Ising chain, with J₁, J₂, J₃, J₄, K, L and h

An infinite chain has spins σ = ±1. The energy is the sum over i of w = J₁σᵢ₋₁σᵢ + J₂σᵢ₋₂σᵢ + J₃σᵢ₋₃σᵢ + J₄σᵢ₋₄σᵢ + Kσᵢ₋₃σᵢ₋₁σᵢ + Lσᵢ₋₄σᵢ₋₃σᵢ₋₁σᵢ − hσᵢ. Bound the least energy per site, E₀, over all sequences, for (J₁, J₂, J₃, J₄, K, L, h) = (2, 2, 1, 2, −1, 2, 4), (1, −2, 1, −1, 1, 2, 6) and (4, −1, 2, 3, −2, 2, 3).

A sequence is a walk v → v′ on 16 states, the last four symbols, and w(x) is the cost of appending x. For any function u, u(v′) − u(v) telescopes, so E₀ ≥ min [w + u(v′) − u(v)] over all steps. Any cycle's mean cost is an upper bound, and the best u reaches the minimum mean cycle.

For (2, 2, 1, 2, −1, 2, 4), no step is cheaper than appending + to −−−−, so E₀ ≥ −2 − 2 − 1 − 2 − 1 − 2 − 4 = −14.

v | w(+) | w(−)
++++ | 4 | −4
+++− | −2 | 2
++−+ | 0 | 0
++−− | −6 | 6
+−++ | 0 | 0
+−+− | −2 | 2
+−−+ | −4 | 4
+−−− | −6 | 6
−+++ | −4 | 4
−++− | −2 | 2
−+−+ | −8 | 8
−+−− | −6 | 6
−−++ | 0 | 0
−−+− | −10 | 10
−−−+ | −4 | 4
−−−− | −14 | 14

Write the state as abde. A linear program finds the best polynomial u of each degree.
Karp's algorithm finds the cycle (++++−−+−), which gives E₀ ≤ −13/4. Gaps are relative to the full range of the energy per site, from the minimum to the maximum mean cycle, 69/4.
Degree 1, 4 coefficients: u = 5e/2 gives E₀ ≥ −9, a gap of 33%.
Degree 2, 10 coefficients: u = (9a + 14b + 16d + 17e − 5ab − ad − ae − 6bd − 11be − 7de)/6 gives E₀ ≥ −10/3, a gap of 0.48%.
Degree 3, 14 coefficients: u = (16a + 32b + 42d + 50e − 9ab − 4ad − 9ae − 15bd − 40be − 19de + 12abe)/16 gives E₀ ≥ −13/4. Then no excess Δ = w + u(v′) − u(v) + 13/4 is negative:

v | u | Δ(+) | Δ(−)
++++ | 7/2 | 29/4 | 0
+++− | 17/4 | 0 | 0
++−+ | 3 | 25/4 | 0
++−− | −1 | 0 | 1
+−++ | 6 | 0 | 3/2
+−+− | −1/4 | 11/4 | 7/2
+−−+ | 7/4 | 7/2 | 0
+−−− | −37/4 | 29/4 | 3
−+++ | 11/4 | 0 | 35/4
−++− | 17/4 | 0 | 0
−+−+ | 5/4 | 0 | 39/4
−+−− | −2 | 1 | 2
−−++ | 6 | 0 | 3/2
−−+− | −11/2 | 0 | 67/4
−−−+ | 3/4 | 9/2 | 1
−−−− | −31/2 | 11/2 | 69/4

Δ vanishes along −−+− → −+−+ → +−++ → −+++ → ++++ → +++− → ++−− → +−−+ → −−+−, which repeats (++++−−+−), so E₀ = (K − 2J₄ − 2L − h)/4 = −13/4. No other cycle ties. A cheapest fault, …(++++−−+−) ++−−+− (++++−−+−)…, pays 3/2 on +−++ → −++−. Now vary K alone. As E₀ is concave, certificates at the crossings and limits (not shown) prove the whole table.

a ground state | E₀ | range
(++−−−+−) | (7K − 5)/7 | K ≤ −34/7
(++−−+−) | (2K − 7)/3 | −34/7 ≤ K ≤ −8/5
(++++−−+−) | (K − 12)/4 | −8/5 ≤ K ≤ 0
(++++−+−−) | (−12 − 3K)/4 | 0 ≤ K ≤ 32/7
(+++−+−−) | (−13 − 7K)/7 | K ≥ 32/7

For (1, −2, 1, −1, 1, 2, 6), no step is cheaper than appending + to +++−, so E₀ ≥ −1 − 2 + 1 − 1 − 1 − 2 − 6 = −12.

v | w(+) | w(−)
++++ | −4 | 4
+++− | −12 | 12
++−+ | 0 | 0
++−− | −8 | 8
+−++ | −12 | 12
+−+− | −8 | 8
+−−+ | −8 | 8
+−−− | −4 | 4
−+++ | −6 | 6
−++− | −6 | 6
−+−+ | −2 | 2
−+−− | −2 | 2
−−++ | −6 | 6
−−+− | −10 | 10
−−−+ | −2 | 2
−−−− | −6 | 6

Karp's algorithm finds the cycle (++++−), which gives E₀ ≤ −26/5. Gaps are relative to the full range, 56/5.
Degree 1, 4 coefficients: u = (6b + 9e − 3a)/4 gives E₀ ≥ −15/2, a gap of 21%.
Degree 2, 10 coefficients: u = (9a + 9d + 34e + 9ab − 3ad − 11ae + 6bd + 23be)/10 gives E₀ ≥ −26/5. Then no excess Δ = w + u(v′) − u(v) + 26/5 is negative:

v | u | Δ(+) | Δ(−)
++++ | 38/5 | 6/5 | 0
+++− | −8/5 | 0 | 74/5
++−+ | 26/5 | 0 | 0
++−− | −4 | 6/5 | 86/5
+−++ | 0 | 0 | 52/5
+−+− | 0 | 2/5 | 14/5
+−−+ | 0 | 0 | 58/5
+−−− | 0 | 14/5 | 32/5
−+++ | 34/5 | 0 | 14/5
−++− | −34/5 | 56/5 | 14
−+−+ | 16/5 | 0 | 4
−+−− | −52/5 | 68/5 | 88/5
−−++ | 14/5 | 16/5 | 8/5
−−+− | −8/5 | 0 | 32/5
−−−+ | 8/5 | 22/5 | 4
−−−− | −14/5 | 18/5 | 56/5

Δ vanishes along +++− → ++−+ → +−++ → −+++ → ++++ → +++−, which repeats (++++−), so E₀ = (J₁ + J₂ + J₃ + J₄ − K − 3L − 3h)/5 = −26/5. No other cycle ties. A cheapest fault, …(++++−) +−++++− (++++−)…, pays 2/5 on +−+− → −+−+. Now vary h ≥ 0 alone.

a ground state | E₀ | range
(+−) | −3 | 0 ≤ h ≤ 1
(++++−+−) | (−18 − 3h)/7 | 1 ≤ h ≤ 17/3
(++++−) | (−8 − 3h)/5 | 17/3 ≤ h ≤ 9
(+) | 2 − h | h ≥ 9

For (4, −1, 2, 3, −2, 2, 3), no step is cheaper than appending + to −−+−, so E₀ ≥ −4 − 1 − 2 − 3 − 2 − 2 − 3 = −17.

v | w(+) | w(−)
++++ | 5 | −5
+++− | −3 | 3
++−+ | 7 | −7
++−− | −1 | 1
+−++ | 1 | −1
+−+− | −7 | 7
+−−+ | 3 | −3
+−−− | −5 | 5
−+++ | −5 | 5
−++− | −5 | 5
−+−+ | −3 | 3
−+−− | −3 | 3
−−++ | −1 | 1
−−+− | −17 | 17
−−−+ | 1 | −1
−−−− | −15 | 15

Karp's algorithm finds the cycle (++−+−), which gives E₀ ≤ −23/5. Gaps are relative to the full range, 98/5.
Degree 1, 4 coefficients: u = 5e/2 gives E₀ ≥ −12, a gap of 38%.
Degree 2, 10 coefficients: u = (3a + 6b + 6d + 5e − 4ab + 2ad − ae − 4bd − 4de)/2 gives E₀ ≥ −5, a gap of 2.0%.
Degree 3, 14 coefficients: u = (18a + 30b + 31d + 23e − 28ab + 8ad − ae − 25bd − 26de + 5ade − 3bde)/10 gives E₀ ≥ −23/5. Then no excess Δ = w + u(v′) − u(v) + 23/5 is negative:

v | u | Δ(+) | Δ(−)
++++ | 16/5 | 48/5 | 0
+++− | 18/5 | 16/5 | 0
++−+ | 26/5 | 74/5 | 0
++−− | −4 | 34/5 | 4/5
+−++ | 42/5 | 0 | 0
+−+− | 38/5 | 0 | 12/5
+−−+ | −4/5 | 26/5 | 0
+−−− | −44/5 | 6/5 | 4/5
−+++ | 14/5 | 0 | 52/5
−++− | 24/5 | 0 | 4/5
−+−+ | 10 | 0 | 26/5
−+−− | −8/5 | 12/5 | 2/5
−−++ | −16/5 | 48/5 | 68/5
−−+− | −12/5 | 0 | 112/5
−−−+ | −36/5 | 48/5 | 42/5
−−−− | −88/5 | 0 | 98/5

Δ vanishes along +−+− → −+−+ → +−++ → −++− → ++−+ → +−+−, which repeats (++−+−), so E₀ = (J₂ + J₃ + K + L − 3J₁ − 3J₄ − h)/5 = −23/5. No other cycle ties. A cheapest fault, …(++−+−) ++++−+− (++−+−)…, pays 16/5 on +++− → ++−+. Now vary J₂ alone.

a ground state | E₀ | range
(+−) | J₂ − 1 | J₂ ≤ −19/4
(++++−+−) | (3J₂ − 26)/7 | −19/4 ≤ J₂ ≤ −3
(++−+−) | (J₂ − 22)/5 | −3 ≤ J₂ ≤ 11/8
(++−−+−) | (−11 − J₂)/3 | 11/8 ≤ J₂ ≤ 7
(++−−) | 1 − J₂ | J₂ ≥ 7